Ground-state phase diagram of the hard-core lattice gas on the honeycomb lattice

The infinite honeycomb lattice consists of the integer points (x, y) with x − y not divisible by 3, with metric R² = x² + xy + y². Each site has an occupation n = 0 or 1, and H = Σ V nᵢnⱼ − Σ μ nᵢ, counting each pair once, with couplings labelled by symmetry class. No two particles may form a pair of class 1 or 2.

class | R² | example | pairs per site
1 | 1 | (1,0) to (0,1) | 3/2
2 | 3 | (2,0) to (0,1) | 3
4 | 7 | (−2,0) to (0,1) | 3
5 | 9 | (−2,0) to (1,0) | 3

Bound the ground-state energy per site, E₀, for all real V₄, V₅ and μ.

With spatial averages θ = ⟨n⟩ and P = ⟨nᵢnⱼ⟩, the energy per site is E = −μθ + 3V₄P₄ + 3V₅P₅. An inequality that holds in every state of a small cluster can be averaged over all the cluster's symmetry images. That makes it a linear constraint on these moments in any configuration, periodic or not. Below, a, b, c, … are the values on a cluster's sites, in order, and brackets give the classes of their pairs.

On the 4-site cluster a (1,0), b (0,1), c (3,1), d (0,2) [ab, ad, bd excluded; ac, cd in class 4; bc in 5], the integer N = a+b−c+d has ⟨N⟩ = 2θ and ⟨N²⟩ = 4θ − 4P₄ − 2P₅, so N(N−1) ≥ 0 gives L₁ = θ − 2P₄ − P₅ ≥ 0.
On the 7-site cluster a (1,−1), b (−1,0), c (1,0), d (2,0), e (−1,1), f (0,1), g (0,2), add these lines, whose means follow the arrows:
  b − (a + c + e + f + g) → −4θ
  ag + bg → 2P₄
  −2bd → −2P₅
  ae − bc → 0, in a further class 3, with R² = 4
Over 16 allowed states the least sum is −1, so L₂ = 1 − 4θ + 2P₄ − 2P₅ ≥ 0.
On a (0,−1), b (1,−1), c (−1,0), d (1,0), e (2,0), f (−1,1), g (0,1), k (0,2), add:
  e + k − (a + b + c + d + f + g) → −4θ
  −(ae + bk + ck + ef) → −4P₄
  2(ak + ce) → 4P₅
  ag + bf + cd − 3ek → 0, in class 3
Over 21 allowed states the least sum is −1, so L₃ = 1 − 4θ − 4P₄ + 4P₅ ≥ 0.

These, with the obvious P₄ ≥ 0 and P₅ ≥ 0, enclose a polytope with 5 vertices. As E is linear, its least value at a vertex bounds E₀ from below.

vertex | k with Lₖ = 0 | θ | P₄ | P₅ | E
I | 1 | 0 | 0 | 0 | 0
II | 1, 2 | 1/6 | 0 | 1/6 | (3V₅ − μ)/6
III | 1, 2, 3 | 1/4 | 1/12 | 1/12 | (V₄ + V₅ − μ)/4
IV | 2, 3 | 1/4 | 0 | 0 | −μ/4
V | 1, 3 | 1/6 | 1/12 | 0 | (3V₄ − 2μ)/12

Periodic structures realize these:
I: the empty lattice.
II: particles only at (0,1), with periods (3,0), (0,3) (6-site √3×√3 cell).
III: particles only where 4x − y ≡ 1, 11 mod 12 (8-site cell).
IV: particles only at (0,1), (2,1), with periods (2,2), (−2,4) (8-site 2×2 cell).
V: particles only where 4x − y ≡ 1, 8 mod 18 (12-site cell).

As all 5 are realized, the bound is always exact. A realized vertex is a ground state wherever no adjacent vertex (in brackets) is lower:
I: 3V₅ ≥ μ (II), μ ≤ 0 (IV), 3V₄ ≥ 2μ (V).
II: μ ≥ 3V₅ (I), 3V₄ ≥ 3V₅ + μ (III), 6V₅ + μ ≤ 0 (IV).
III: 3V₅ + μ ≥ 3V₄ (II), V₄ + V₅ ≤ 0 (IV), μ ≥ 3V₅ (V).
IV: μ ≥ 0 (I), 6V₅ + μ ≥ 0 (II), V₄ + V₅ ≥ 0 (III), 3V₄ + μ ≥ 0 (V).
V: 2μ ≥ 3V₄ (I), 3V₅ ≥ μ (III), 3V₄ + μ ≤ 0 (IV).

The last table starts from the box in which each moment has its own range, and admits the Lₖ by cluster size. It counts the region's vertices and those that a structure realizes. The searches whose results were kept took 0.1 s, with candidate clusters and inequalities already listed.

inequalities | vertices | realized | relative volume
none | 8 | 1 | 1150
up to 4 sites | 4 | 1 | 96.0
up to 7 sites | 4 | 3 | 1.33
up to 8 sites | 5 | 5 | 1.00